Example 1. Bounds on the energy as Ti–F5 changes: Ti(NH)F₂ (singlet), in the valence orbitals of 6-31G

Ti(NH)F₂, trigonal planar at the metal. Its nuclei are fixed at these points, in Å:
Ti 0.035 0.016 0
N 1.582 0.721 0
H 2.51 1.143 0
F4 −1.455 1.079 0
F5 −0.141 −1.806 0
We keep 24 electrons in 19 localized RHF/6-31G valence orbitals, freeze 24 core electrons and leave out everything beyond the span of the intrinsic atomic orbitals (built on a minimal ANO-RCC basis, with no 4p shell on Ti). They are 12 filled and 7 empty valence. We vary Ti–F5, and find the orbitals anew at each point.

At each point H is the Hamiltonian in those orbitals, defined by its integrals rounded to doubles, and E₀ is its lowest singlet energy, in this finite basis and not the continuum. Energies are in millihartree, measured from −1102.29420 hartree. Hartree–Fock means the solution that our iterations reach, which need not be the lowest. Bounds are proved, rounding errors included, and other numbers are only computed. The bounds are rounded outwards, and the windows between them come from the printed numbers. A solve can stop short of its optimum, usually by under 0.1 millihartree, so two solves of the same program can differ slightly.

A lower bound L comes from a semidefinite program that writes H − L as a sum of squares, plus terms that vanish at this electron number and spin. The P, Q and G conditions supply the squares O†O in which O is a sum of terms a_p a_q (P), of terms a†_p a†_q (Q), or of terms a†_p a_q and a constant (G). The T2′ condition supplies (C + u)†(C + u) + (C + v)(C + v)†, whose three-body parts cancel. Here C is a sum of cubic terms a†_p a_q a_r, and u and v are sums of single annihilators. The T1 condition supplies C†C + CC† with C a sum of terms a_p a_q a_r. For a singlet, T1 and T2′ each split by the spin of C, into a doublet and a quartet part. The quartet part of T2′ has no u or v, so it is plain T2. The dual program minimizes the energy over one- and two-electron density matrices that give the vanishing terms a zero mean and no allowed square a negative one. No real state need have these relaxed density matrices. A square's mean is a quadratic form in its coefficients, so each condition says that this form's matrix has no negative eigenvalue. To write it, we normal-order the terms with respect to Hartree–Fock, and count distinct products of spin-orbital operators as orthonormal.

In the tables of lower bounds, each row adds its own conditions to P, Q and G. T2′ there means its doublet part. Some rows restrict the index triples pqr of C, but not u and v. Occupied means filled in Hartree–Fock. Before the bound comes the lowest eigenvalue of the added matrix at the relaxed density matrices of P, Q and G (in the last row, of T1 and the T2 quartet at those of T2′), in thousandths. A negative eigenvalue is a violation, and any above −0.05 is shown as 0. The charge is the net charge of F5, from intrinsic atomic orbitals (built on a minimal ANO-RCC basis, with no 4p shell on Ti), with each outer orbital counted on its own atom.

Upper bounds come from selected-CI trial states of up to about a million determinants. For each state we try two or more choices of orbitals and starting point, suggested by a rough solve with the whole T2′ doublet, and keep the most promising. The number in brackets after each upper bound is the state's second-order perturbation correction, which estimates how far the bound is from the truth, unless the search has missed a lower state. Where a second-order correction has too many terms to sum, we estimate it from a random sample of them. After the rough solve, each solve starts near the trial state's density matrices or from an earlier solution, so a relaxed value that hardly affects the lower bound can stay too close to the trial state's.

To gauge the correlation, we look at some of the strongest pair excitations, which move both electrons of a filled orbital i to an empty one a. Each couples to Hartree–Fock by K = (ia|ia) and lies Δ above it, so mixing in that one alone changes the energy by Δ/2 − √(Δ²/4 + K²). We also test some standard approximations, for the same H, against the bounds, and round them towards the bounds. The Hartree–Fock and coupled-cluster equations have several solutions, and we give the ones that our iterations reach. Our Hartree–Fock solution need not be the lowest, and the approximations' errors depend on it. A leading U means that the method starts from unrestricted Hartree–Fock. Such a method mixes spins, so it may describe a lower state of another spin. We seek an unrestricted Hartree–Fock solution from ten random starts, go on with the most promising, and give it wherever it converges to more than 0.1 below the restricted one. We discard a search that doesn't converge, even if it has already gone far lower.

At 1.83 Å.
Hartree–Fock gives 0.0, and unrestricted −17.9 with ⟨S²⟩ = 0.56.
Pair excitations: πz(Ti–N) → πz*(Ti–N) has K = 161 and Δ = 530, which give −45.1; σ(N–H) → σ*(N–H) has K = 172 and Δ = 1817, which give −16.1.
Approximations: MP2 −155.5, CCSD −147.7, CCSD(T) −164.5, UMP2 −103.1, UCCSD −152.3, UCCSD(T) −162.4.
The trial state has the natural occupations …, 1.94, 1.89, 0.11, 0.07, … and the charge −0.62, and gives E₀ ≤ −164.7 (−0.05).
conditions | T2′ triples | lowest eigenvalue | E₀ ≥ | window | relaxed charge
P, Q and G alone | 0 | – | −194.0 | 29.3 | −0.59
T1 | – | −7.8 | −182.8 | 18.1 | −0.60
T2′ with at least one index occupied | 6516 | −21.8 | −167.7 | 3.0 | −0.62
T2′ in full | 6859 | −24.6 | −166.9 | 2.2 | −0.62
T2′, T1 and the T2 quartet | – | −0.1 | −166.9 | 2.2 | −0.62
Too high: MP2 by at least 9.2, CCSD by at least 17.0, CCSD(T) by at least 0.2, UMP2 by at least 61.6, UCCSD by at least 12.4 and UCCSD(T) by at least 2.3.

At 2.15 Å, where the nuclei that differ from the full geometry above are at F5 −0.172 −2.124 0.
Hartree–Fock gives 35.3, and unrestricted 12.8 with ⟨S²⟩ = 0.61.
Pair excitations: πz(Ti–N) → πz*(Ti–N) has K = 166 and Δ = 508, which give −49.4; σ(N–H) → σ*(N–H) has K = 172 and Δ = 1821, which give −16.1.
Approximations: MP2 −126.8, CCSD −117.1, CCSD(T) −133.8, UMP2 −69.8, UCCSD −122.3, UCCSD(T) −132.0.
The trial state has the natural occupations …, 1.93, 1.88, 0.12, 0.08, … and the charge −0.75, and gives E₀ ≤ −134.6 (−0.05).
conditions | T2′ triples | lowest eigenvalue | E₀ ≥ | window | relaxed charge
P, Q and G alone | 0 | – | −163.0 | 28.4 | −0.72
T1 | – | −7.8 | −152.5 | 17.9 | −0.73
T2′ with at least one index occupied | 6516 | −20.9 | −137.9 | 3.3 | −0.75
T2′ in full | 6859 | −23.4 | −137.1 | 2.5 | −0.75
T2′, T1 and the T2 quartet | – | −0.1 | −137.1 | 2.5 | −0.75
Too high: MP2 by at least 7.8, CCSD by at least 17.5, CCSD(T) by at least 0.8, UMP2 by at least 64.8, UCCSD by at least 12.3 and UCCSD(T) by at least 2.6.

At 2.55 Å, where the nuclei that differ from the full geometry above are at F5 −0.21 −2.522 0.
Hartree–Fock gives 101.1, and unrestricted 74.9 with ⟨S²⟩ = 0.65.
Pair excitations: πz(Ti–N) → πz*(Ti–N) has K = 170 and Δ = 492, which give −53.0; σ(N–H) → σ*(N–H) has K = 172 and Δ = 1824, which give −16.1.
Approximations: MP2 −67.5, CCSD −57.1, CCSD(T) −73.7, UMP2 −7.9, UCCSD −62.5, UCCSD(T) −72.1.
The trial state has the natural occupations …, 1.92, 1.88, 0.12, 0.09, … and the charge −0.81, and gives E₀ ≤ −75.1 (−0.04).
conditions | T2′ triples | lowest eigenvalue | E₀ ≥ | window | relaxed charge
P, Q and G alone | 0 | – | −103.8 | 28.7 | −0.78
T1 | – | −8.0 | −93.3 | 18.2 | −0.79
T2′ with at least one index occupied | 6516 | −21.4 | −78.7 | 3.6 | −0.80
T2′ in full | 6859 | −23.8 | −77.9 | 2.8 | −0.81
T2′, T1 and the T2 quartet | – | −0.1 | −77.9 | 2.8 | −0.81
Too high: MP2 by at least 7.6, CCSD by at least 18.0, CCSD(T) by at least 1.4, UMP2 by at least 67.2, UCCSD by at least 12.6 and UCCSD(T) by at least 3.0.

At 3.05 Å, where the nuclei that differ from the full geometry above are at F5 −0.258 −3.02 0.
Hartree–Fock gives 173.2, and unrestricted 144.1 with ⟨S²⟩ = 0.68.
Pair excitations: πz(Ti–N) → πz*(Ti–N) has K = 173 and Δ = 481, which give −55.8; σ(N–H) → σ*(N–H) has K = 171 and Δ = 1827, which give −15.9.
Approximations: MP2 −2.2, CCSD 8.9, CCSD(T) −7.8, UMP2 59.5, UCCSD 3.4, UCCSD(T) −6.5.
The trial state has the natural occupations …, 1.91, 1.88, 0.12, 0.10, … and the charge −0.82, and gives E₀ ≤ −9.7 (−0.04).
conditions | T2′ triples | lowest eigenvalue | E₀ ≥ | window | relaxed charge
P, Q and G alone | 0 | – | −39.5 | 29.8 | −0.79
T1 | – | −8.5 | −28.8 | 19.1 | −0.79
T2′ with at least one index occupied | 6516 | −22.7 | −13.7 | 4.0 | −0.81
T2′ in full | 6859 | −25.0 | −12.8 | 3.1 | −0.82
T2′, T1 and the T2 quartet | – | −0.2 | −12.8 | 3.1 | −0.82
Too high: MP2 by at least 7.5, CCSD by at least 18.6, CCSD(T) by at least 1.9, UMP2 by at least 69.2, UCCSD by at least 13.1 and UCCSD(T) by at least 3.2.

At 3.65 Å, where the nuclei that differ from the full geometry above are at F5 −0.316 −3.617 0.
Hartree–Fock gives 235.2, and unrestricted 203.7 with ⟨S²⟩ = 0.72.
Pair excitations: πz(Ti–N) → πz*(Ti–N) has K = 176 and Δ = 472, which give −58.4; σ(N–H) → σ*(N–H) has K = 171 and Δ = 1829, which give −15.9.
Approximations: MP2 53.9, CCSD 64.9, CCSD(T) 48.2, UMP2 116.8, UCCSD 59.5, UCCSD(T) 49.4.
The trial state has the natural occupations …, 1.90, 1.87, 0.13, 0.10, … and the charge −0.77, and gives E₀ ≤ 45.8 (−0.04).
conditions | T2′ triples | lowest eigenvalue | E₀ ≥ | window | relaxed charge
P, Q and G alone | 0 | – | 14.3 | 31.5 | −0.72
T1 | – | −9.9 | 25.3 | 20.5 | −0.74
T2′ with at least one index occupied | 6516 | −24.6 | 41.1 | 4.7 | −0.75
T2′ in full | 6859 | −28.3 | 42.2 | 3.6 | −0.77
T2′, T1 and the T2 quartet | – | −0.2 | 42.2 | 3.6 | −0.77
Too high: MP2 by at least 8.1, CCSD by at least 19.1, CCSD(T) by at least 2.4, UMP2 by at least 71.0, UCCSD by at least 13.7 and UCCSD(T) by at least 3.6.

At 4.45 Å, where the nuclei that differ from the full geometry above are at F5 −0.392 −4.413 0.
Hartree–Fock gives 283.7. Our unrestricted search doesn't converge to a solution more than 0.1 lower here, so we discard it, however low it has gone.
Pair excitations: πz(Ti–N) → πz*(Ti–N) has K = 177 and Δ = 466, which give −59.6; σ(N–H) → σ*(N–H) has K = 170 and Δ = 1832, which give −15.6.
Approximations: MP2 97.0, CCSD 105.2, CCSD(T) 81.3.
The trial state has the natural occupations …, 1.88, 1.82, 0.18, 0.12, … and the charge −0.44, and gives E₀ ≤ 84.6 (−0.08).
conditions | T2′ triples | lowest eigenvalue | E₀ ≥ | window | relaxed charge
P, Q and G alone | 0 | – | 49.3 | 35.3 | −0.39
T1 | – | −16.5 | 61.3 | 23.3 | −0.39
T2′ with at least one index occupied | 6516 | −30.6 | 77.7 | 6.9 | −0.39
T2′ in full | 6859 | −35.2 | 80.2 | 4.4 | −0.43
T2′, T1 and the T2 quartet | – | −5.4 | 80.4 | 4.2 | −0.43
Too high: MP2 by at least 12.4 and CCSD by at least 20.6. Between the bounds or within 0.1 of them: CCSD(T).

The best bounds put the energy relative to 1.83 Å in these intervals.
point | at least | at most
2.15 Å | 27.6 | 32.3
2.55 Å | 86.8 | 91.8
3.05 Å | 151.9 | 157.2
3.65 Å | 206.9 | 212.7
4.45 Å | 245.1 | 251.5
They prove that 1.83 Å is the lowest of these points.

Example 2. Bounds on the energy as N–H3 and N–H4 change: fluoramine, in 6-31G

The definitions and methods carry over from above, with every symbol now referring to this example.

Fluoramine (FH₂N, SMILES NF). Its nuclei are fixed at these points, in Å:
N −0.663 0.132 0
F 0.731 −0.019 0
H3 −0.969 −0.38 −0.83
H4 −0.969 −0.38 0.83
We keep 14 electrons in 20 localized RHF/6-31G orbitals, and freeze 4 core electrons. They are 7 filled, 3 empty valence and 10 outer. We vary N–H3 and N–H4, and find the orbitals anew at each point.

Energies are in millihartree, measured from −154.90795 hartree.

In the tables of lower bounds, each row adds its own conditions to P, Q and G. Occupied means filled in Hartree–Fock, and outer orbitals are the empty ones beyond the valence shells. Before the bound comes the lowest eigenvalue of the added matrix at the relaxed density matrices of P, Q and G, in thousandths. The charge is the net charge of H3 and H4, from intrinsic atomic orbitals (built on a minimal ANO-RCC basis), with each outer orbital counted on its own atom.

Our Hartree–Fock solution need not be the lowest, and the approximations' errors depend on it.

At 1.02 Å.
Hartree–Fock gives 0.0.
Pair excitations: σ(N–F) → σ*(N–F) has K = 215 and Δ = 1735, which give −26.2; σ(N–H4) → σ*(N–H4) has K = 172 and Δ = 1880, which give −15.6.
Approximations: MP2 −234.4, CCSD −246.4, CCSD(T) −250.4.
The trial state has the natural occupations …, 1.97, 1.94, 0.06, 0.03, … and the charge 0.44, and gives E₀ ≤ −250.9 (−0.34).
conditions | T2′ triples | lowest eigenvalue | E₀ ≥ | window | relaxed charge
P, Q and G alone | 0 | – | −300.3 | 49.4 | 0.42
T1 | – | −9.3 | −283.3 | 32.4 | 0.43
T2 quartet | – | −8.1 | −280.6 | 29.7 | 0.43
T2′ with p empty and q and r occupied, or the reverse | 1820 | −13.3 | −278.3 | 27.4 | 0.43
T2′ with at least one index occupied | 5803 | −21.8 | −254.1 | 3.2 | 0.44
T2′ with no outer index | 1000 | −11.5 | −293.0 | 42.1 | 0.43
T2′ in full | 8000 | −22.2 | −252.6 | 1.7 | 0.44
Too high: MP2 by at least 16.5, CCSD by at least 4.5 and CCSD(T) by at least 0.5.

At 1.20 Å, where the nuclei that differ from the full geometry above are at H3 −1.022 −0.469 −0.974; H4 −1.022 −0.469 0.974.
Hartree–Fock gives 45.1.
Pair excitations: σ(N–F) → σ*(N–F) has K = 213 and Δ = 1741, which give −25.7; σ(N–H4) → σ*(N–H4) has K = 177 and Δ = 1409, which give −21.9.
Approximations: MP2 −203.0, CCSD −217.3, CCSD(T) −222.3.
The trial state has the natural occupations …, 1.95, 1.94, 0.06, 0.05, … and the charge 0.36, and gives E₀ ≤ −223.0 (−0.45).
conditions | T2′ triples | lowest eigenvalue | E₀ ≥ | window | relaxed charge
P, Q and G alone | 0 | – | −276.0 | 53.0 | 0.34
T1 | – | −12.1 | −257.8 | 34.8 | 0.34
T2 quartet | – | −10.4 | −255.3 | 32.3 | 0.34
T2′ with p empty and q and r occupied, or the reverse | 1820 | −16.3 | −254.6 | 31.6 | 0.34
T2′ with at least one index occupied | 5803 | −26.3 | −226.9 | 3.9 | 0.36
T2′ with no outer index | 1000 | −15.2 | −267.0 | 44.0 | 0.35
T2′ in full | 8000 | −26.9 | −225.1 | 2.1 | 0.36
Too high: MP2 by at least 20.0, CCSD by at least 5.7 and CCSD(T) by at least 0.7.

At 1.40 Å, where the nuclei that differ from the full geometry above are at H3 −1.082 −0.569 −1.137; H4 −1.082 −0.569 1.137.
Hartree–Fock gives 129.4, and unrestricted 129.2 with ⟨S²⟩ = 0.13.
Pair excitations: σ(N–H4) → σ*(N–H4) has K = 179 and Δ = 1016, which give −30.6; σ(N–F) → σ*(N–F) has K = 213 and Δ = 1745, which give −25.6.
Approximations: MP2 −136.7, CCSD −155.8, CCSD(T) −163.1, UMP2 −129.2, UCCSD −155.5, UCCSD(T) −162.7.
The trial state has the natural occupations …, 1.91, 1.91, 0.09, 0.08, … and the charge 0.27, and gives E₀ ≤ −163.8 (−0.63).
conditions | T2′ triples | lowest eigenvalue | E₀ ≥ | window | relaxed charge
P, Q and G alone | 0 | – | −221.4 | 57.6 | 0.23
T1 | – | −14.7 | −202.2 | 38.4 | 0.24
T2 quartet | – | −12.4 | −199.9 | 36.1 | 0.24
T2′ with p empty and q and r occupied, or the reverse | 1820 | −17.7 | −202.2 | 38.4 | 0.23
T2′ with at least one index occupied | 5803 | −30.1 | −169.2 | 5.4 | 0.26
T2′ with no outer index | 1000 | −19.6 | −210.9 | 47.1 | 0.25
T2′ in full | 8000 | −31.4 | −166.6 | 2.8 | 0.26
Too high: MP2 by at least 27.1, CCSD by at least 8.0, CCSD(T) by at least 0.7, UMP2 by at least 34.6, UCCSD by at least 8.3 and UCCSD(T) by at least 1.1.

At 1.65 Å, where the nuclei that differ from the full geometry above are at H3 −1.157 −0.695 −1.34; H4 −1.157 −0.695 1.34.
Hartree–Fock gives 234.5, and unrestricted 174.4 with ⟨S²⟩ = 1.34.
Pair excitations: σ(N–H4) → σ*(N–H4) has K = 183 and Δ = 683, which give −45.9; σ(N–F) → σ*(N–F) has K = 213 and Δ = 1750, which give −25.6.
Approximations: MP2 −59.4, CCSD −89.0, CCSD(T) −101.4, UMP2 −31.8, UCCSD −83.9, UCCSD(T) −94.0.
The trial state has the natural occupations …, 1.82, 1.81, 0.20, 0.17, … and the charge 0.14, and gives E₀ ≤ −101.5 (−1.0).
conditions | T2′ triples | lowest eigenvalue | E₀ ≥ | window | relaxed charge
P, Q and G alone | 0 | – | −164.4 | 62.9 | 0.11
T1 | – | −18.2 | −144.4 | 42.9 | 0.12
T2 quartet | – | −18.5 | −142.8 | 41.3 | 0.12
T2′ with p empty and q and r occupied, or the reverse | 1820 | −17.4 | −148.9 | 47.4 | 0.10
T2′ with at least one index occupied | 5803 | −35.8 | −109.3 | 7.8 | 0.14
T2′ with no outer index | 1000 | −30.4 | −153.1 | 51.6 | 0.12
T2′ in full | 8000 | −37.9 | −105.6 | 4.1 | 0.14
Too high: MP2 by at least 42.1, CCSD by at least 12.5, CCSD(T) by at least 0.1, UMP2 by at least 69.7, UCCSD by at least 17.6 and UCCSD(T) by at least 7.5.

At 1.95 Å, where the nuclei that differ from the full geometry above are at H3 −1.247 −0.845 −1.583; H4 −1.247 −0.845 1.583.
Hartree–Fock gives 342.4, and unrestricted 180.1 with ⟨S²⟩ = 1.77.
Pair excitations: σ(N–H4) → σ*(N–H4) has K = 189 and Δ = 446, which give −69.3; σ(N–F) → σ*(N–F) has K = 213 and Δ = 1758, which give −25.4.
Approximations: MP2 8.8, CCSD −38.8, CCSD(T) −62.5, UMP2 −11.9, UCCSD −37.6, UCCSD(T) −46.5.
The trial state has the natural occupations …, 1.66, 1.59, 0.41, 0.34, … and the charge 0.05, and gives E₀ ≤ −57.3 (−1.2).
conditions | T2′ triples | lowest eigenvalue | E₀ ≥ | window | relaxed charge
P, Q and G alone | 0 | – | −123.5 | 66.2 | 0.03
T1 | – | −29.3 | −103.1 | 45.8 | 0.04
T2 quartet | – | −30.4 | −102.9 | 45.6 | 0.04
T2′ with p empty and q and r occupied, or the reverse | 1820 | −19.0 | −111.4 | 54.1 | 0.02
T2′ with at least one index occupied | 5803 | −55.2 | −67.6 | 10.3 | 0.05
T2′ with no outer index | 1000 | −56.6 | −112.4 | 55.1 | 0.04
T2′ in full | 8000 | −61.8 | −62.6 | 5.3 | 0.05
Too high: MP2 by at least 66.1, CCSD by at least 18.5, UMP2 by at least 45.4, UCCSD by at least 19.7 and UCCSD(T) by at least 10.8. Between the bounds or within 0.1 of them: CCSD(T).

At 2.35 Å, where the nuclei that differ from the full geometry above are at H3 −1.367 −1.045 −1.908; H4 −1.367 −1.045 1.908.
Hartree–Fock gives 452.3, and unrestricted 216.9 with ⟨S²⟩ = 1.92.
Pair excitations: σ(H3–N–H4) → σ*(H3–N–H4) has K = 134 and Δ = 147, which give −79.3; σ(H3–N–H4) → σ*′(H3–N–H4) has K = 119 and Δ = 436, which give −30.4.
Approximations: MP2 103.4, CCSD −0.3, CCSD(T) −88.3, UMP2 20.8, UCCSD −9.6, UCCSD(T) −32.4.
The trial state has the natural occupations …, 1.40, 1.31, 0.69, 0.60, … and the charge 0.01, and gives E₀ ≤ −33.9 (−1.0).
conditions | T2′ triples | lowest eigenvalue | E₀ ≥ | window | relaxed charge
P, Q and G alone | 0 | – | −98.0 | 64.1 | 0.00
T1 | – | −48.4 | −78.6 | 44.7 | 0.00
T2 quartet | – | −47.4 | −79.3 | 45.4 | 0.00
T2′ with p empty and q and r occupied, or the reverse | 1820 | −25.5 | −89.9 | 56.0 | −0.01
T2′ with at least one index occupied | 5803 | −90.5 | −45.3 | 11.4 | 0.01
T2′ with no outer index | 1000 | −96.5 | −89.1 | 55.2 | 0.00
T2′ in full | 8000 | −102.1 | −39.0 | 5.1 | 0.01
Too low: CCSD(T) by at least 49.3. Too high: MP2 by at least 137.3, CCSD by at least 33.6, UMP2 by at least 54.7, UCCSD by at least 24.3 and UCCSD(T) by at least 1.5.

The best bounds put the energy relative to 1.02 Å in these intervals.
point | at least | at most
1.20 Å | 25.8 | 29.6
1.40 Å | 84.3 | 88.8
1.65 Å | 145.3 | 151.1
1.95 Å | 188.3 | 195.3
2.35 Å | 211.9 | 218.7
They prove that 1.02 Å is the lowest of these points.